Squares of spin sums for a Heisenberg magnet on a strip of three triangles

Site i has spin sᵢ and spin vector Sᵢ (ħ = 1). Enclose the lowest eigenvalue E₀ of
  (a) H = 2S₁·S₂ + 2S₁·S₃ + S₂·S₃ + S₂·S₄ + S₃·S₄ + 2S₃·S₅ + 2S₄·S₅, with spin 5/2 on sites 1, 3 and 5; 2 on sites 2 and 4
  (b) H = S₁·S₂ + S₁·S₃ + S₂·S₃ + S₂·S₄ + S₃·S₄ + 2S₃·S₅ + 2S₄·S₅, with all spins 3/2

Bounds are rounded outwards (lower ones down, upper ones up). Percentages come from the rounded numbers as printed, and those for product states are rounded up.

(a) Each Sᵢ² is a number, so any diagonal may be added to the matrix of couplings. The diagonal (3, 2, 3, 3, 3) makes it positive semidefinite:
  2H + 3S₁² + 2S₂² + 3S₃² + 3S₄² + 3S₅² = (1/3)(3S₁ + 2S₂ + 2S₃)² + (1/6)(2S₂ − S₃ + 3S₄)² + (1/6)(3S₃ + 3S₄ + 4S₅)² + (1/3)S₅².
So E₀ ≥ −[3·(35/4) + 2·6 + 3·(35/4) + 3·6 + 3·(35/4)]/2 = −435/8 = −54.375. Not every square can vanish:
  (3S₁ + 2S₂ + 2S₃)² ≥ 27/4. With A = S₁ and B = S₂ + S₃ it equals 6(A + B)² + 3A² − 2B², which is least when A + B, A and B have the spins 1, 5/2 and 7/2.
  (3S₃ + 3S₄ + 4S₅)² ≥ 35/4. With A = S₃ + S₄ and B = S₅ it equals 12(A + B)² − 3A² + 4B², which is least when the spins are 0, 5/2 and 5/2.
  S₅² ≥ 35/4, as its spin is at least 5/2.
This adds [(1/3)·(27/4) + (1/6)·(35/4) + (1/3)·(35/4)]/2, and E₀ ≥ −817/16 = −51.0625.

For an upper bound, take coherent spins in a plane, with sites 1 to 5 at 0°, 150°, 210°, 300°, 60°. Each bond gives its coupling times sᵢsⱼ times a cosine. Leaving out any zeros, ⟨H⟩ = 10·(−√3/2) + (25/2)·(−√3/2) + 5·(1/2) + 4·(−√3/2) + (25/2)·(−√3/2) + 10·(−1/2) = −5/2 − 39√3/2 ≤ −36.2749. For classical vectors of lengths sᵢ the same identity gives H ≥ −305/8, so no product state is more than 5.2% deeper.

To do better, take the state with
  S₁ and S₂ coupled to spin 1/2 up, with scalar product −7 and ⟨S₁ᶻ⟩ = 7/6, ⟨S₂ᶻ⟩ = −2/3
  S₃ + S₄ (spin 9/2) and S₅ coupled to spin 2 down, with scalar product −55/4 and ⟨S₃ᶻ⟩ = −55/27, ⟨S₄ᶻ⟩ = −44/27, ⟨S₅ᶻ⟩ = 5/3
The moments follow from a rule: if spins p and q are coupled to total spin S with Sᶻ = S, the first has the mean z component [S(S+1) + p(p+1) − q(q+1)]/(2S + 2). In a group of sites at its largest spin p, Sᵢ acts as sᵢ/p times the group's spin, and an inner bond gives sᵢsⱼ. A bond between separate factors of the state gives ⟨Sᵢᶻ⟩⟨Sⱼᶻ⟩. This gives ⟨H⟩ = 2·(−7) + 2·(7/6)·(−55/27) + (−2/3)·(−55/27) + (−2/3)·(−44/27) + 5 + 2·(−275/36) + 2·(−55/9) = −6287/162 ≤ −38.8086.

Hence −51.0625 ≤ E₀ ≤ −38.8086, a gap of 32% of the trial energy's depth below the spectrum's mean (at 0). Numerically (uncertified) E₀ ≈ −46.7582, so the upper bound has 65% of the slack.

(b) The diagonal (1, 2, 2, 2, 4) makes the couplings positive semidefinite:
  2H + S₁² + 2S₂² + 2S₃² + 2S₄² + 4S₅² = (S₁ + S₂ + S₃)² + (S₂ + S₄)² + (S₃ + S₄ + 2S₅)².
So E₀ ≥ −[15/4 + 2·(15/4) + 2·(15/4) + 2·(15/4) + 4·(15/4)]/2 = −165/8 = −20.625. Also
  (S₁ + S₂ + S₃)² ≥ 3/4, as its spin is at least 1/2.
  (S₃ + S₄ + 2S₅)² ≥ 3. With A = S₃ + S₄ and B = S₅ it equals 2(A + B)² − A² + 2B², which is least when the spins are 1/2, 2 and 3/2.
This adds [3/4 + 3]/2, and E₀ ≥ −75/4 = −18.75.

For an upper bound, take coherent spins in a plane, with sites 1 to 5 at 0°, 240°, 120°, 60°, 270°. Then ⟨H⟩ = (9/4)·(−1/2) + (9/4)·(−1/2) + (9/4)·(−1/2) + (9/4)·(−1) + (9/4)·(1/2) + (9/2)·(−√3/2) + (9/2)·(−√3/2) = −9/2 − 9√3/2 ≤ −12.2942. For classical vectors the same identity gives H ≥ −99/8, so no product state is more than 0.7% deeper.

To do better, take the state with
  S₂ + S₅ (spin 3) and S₃ + S₄ (spin 3) coupled to spin 0, with scalar product −12
  S₁ᶻ = 3/2
This gives ⟨H⟩ = −3 − 3 + 9/4 + 2·(−3) + 2·(−3) = −63/4 = −15.75.

Hence −18.75 ≤ E₀ ≤ −15.75, a gap of 19% of the trial energy's depth below the spectrum's mean (at 0). Numerically E₀ ≈ −17.1988, so the lower bound has 52% of the slack.